A Landau-level droplet of ten bosons at L = 18 with contact repulsion: bounds from smaller clusters

Ten bosons in the plane are restricted to one Landau level, with orbitals of angular momentum 0, 1, 2, … and total angular momentum L = 18, which leaves 340 states. A pair of relative angular momentum m (even) has the energy V_m = 1 at m = 0 and 0 beyond. Bound the least interaction energy E.

Bounds are rounded outwards (lower ones down, upper ones up), the certificate's constant down, and the first term of each S(x) up. Gaps come from the printed numbers.

The energy is Σ V_m n_m, where n_m ≥ 0 is the mean number of pairs with that m, so conditions on the n_m bound it from below. The m of the 45 pairs sum to 10/2 times the part of L that isn't in the centre of mass, so Σ m n_m ≤ 10·18/2 = 90, a mean m ≤ 2. That allows n₂ = 45, so it gives only E ≥ 0.

The guiding-centre structure factor at wave number √x is a mean square. Averaged over directions, that says S(x) = 5 exp(x/2) + Σ n_m L_m(x) ≥ 0, with Laguerre's L_m. With the first term rounded up, that optimum has S(1.5) ≈ 10.59 + 45·(−0.875) ≈ −28.8. Imposing it at 19 points up to x = 5 gives 11.39, at n₀ ≈ 11.40, n₂ ≈ 27.90 and n₆ ≈ 5.70 (rounded afterwards). The rounded certificate is V_m ≥ 0.604 − 0.129 m + 0.396 L_m(1.5) for m = 0, 2, …, 18, so E ≥ 45·0.604 − 0.129·90 − 0.396·10.59 ≥ 11.37. The unrounded certificate, which isn't printed, proves the stronger 11.39.

Clusters give another bound. Let e_k(M) be the least energy of k particles with angular momentum M. Any k of the ten have the same energy per pair as the whole, and a mean internal M ≤ 18(k − 1)/9, so the lower convex hull of e_k over all M ≤ 18 bounds that energy. Only M near the mean are listed, but the hull also takes in the others, bounded by diagonalization or by the hull for k − 1.
k = 3, mean M ≤ 4: for M = 0 to 9, e₃ ≥ 3, 3, 1.5, 0.75, 0.75, 0.75, 0, 0, 0, 0. The one internal state at M = 3 has (3 V₀ + 9 V₂)/4. The hull rests on M = 3 and 6, so E ≥ (45/3)·[(2/3)·0.75 + (1/3)·0] ≥ 7.50.
k = 4, mean M ≤ 6: for M = 1 to 11, e₄ ≥ 5.9999, 4, 3, 2, 1.9999, 1.3818, 1.3749, 0.6635, 0.6635, 0.6635, 0.6635. The hull rests on M = 4 and 8, so E ≥ (45/6)·[(1/2)·2 + (1/2)·0.6635] ≥ 9.98.
k = 5, mean M ≤ 8: for M = 3 to 13, e₅ ≥ 6.25, 5, 3.75, 3.7499, 3.547, 2.3764, 2.2579, 1.8005, 1.8005, 1.2296, 1.2296. The hull rests on M = 8, so E ≥ (45/10)·2.3764 ≥ 10.69.
k = 6, mean M ≤ 10: for M = 5 to 15, e₆ ≥ 7.5, 6, 5.9999, 5.2123, 4.5863, 3.87, 3.8344, 3.1281, 3.1281, 2.6938, 2.1429. The hull rests on M = 10, so E ≥ (45/15)·3.87 ≥ 11.61.
k = 7, mean M ≤ 12: for M = 7 to 17, e₇ ≥ 8.75, 8.7499, 8.1539, 6.9697, 6.4215, 5.7553, 5.7553, 4.9103, 4.4471, 4.4471, 3.9812. The hull rests on M = 12, so E ≥ (45/21)·5.7553 ≥ 12.33.
k = 8, mean M ≤ 14: for M = 9 to 18, e₈ ≥ 11.9999, 11.2385, 10.0995, 9.2296, 8.8555, 7.9276, 7.673, 7.0568, 6.7422, 5.9678. The hull rests on M = 14, so E ≥ (45/28)·7.9276 ≥ 12.74.

From above, the best single configuration, in the orbitals 0⁴ 3⁶ (exponents are occupations), has n₀, n₂, …, n₁₄ ≈ 16.69, 20.81, 2.81, 4.69, 0, 0, 0, 0 and, from all its unrounded n_m, E ≤ 16.69. Diagonalization gives 13.39, 22.47, 5.26, 3.51, 0.36, 0.01, 0.0002, 3×10⁻⁶ and E ≤ 13.40.
bound | largest matrix | E ≥ | gap/13.40 | time
pairs | 1 | 0.00 | 100% | –
pairs and S(x) | 1 | 11.39 | 15% | 2 ms
k = 3 | 12 | 7.50 | 44% | 8 ms
k = 4 | 27 | 9.98 | 26% | 10 ms
k = 5 | 57 | 10.69 | 20% | 10 ms
k = 6 | 110 | 11.61 | 13% | 10 ms
k = 7 | 201 | 12.33 | 8.0% | 30 ms
k = 8 | 288 | 12.74 | 4.9% | 50 ms

For L = 15 to 20, the best of these methods, rerun at each L, put E in [15.20, 15.99], [14.36, 14.94], [13.55, 14.44], [12.74, 13.40], [12.12, 13.28], [11.51, 12.27]. So it falls strictly on reaching L = 16 and 18, where the lowest state can't be a centre-of-mass excitation.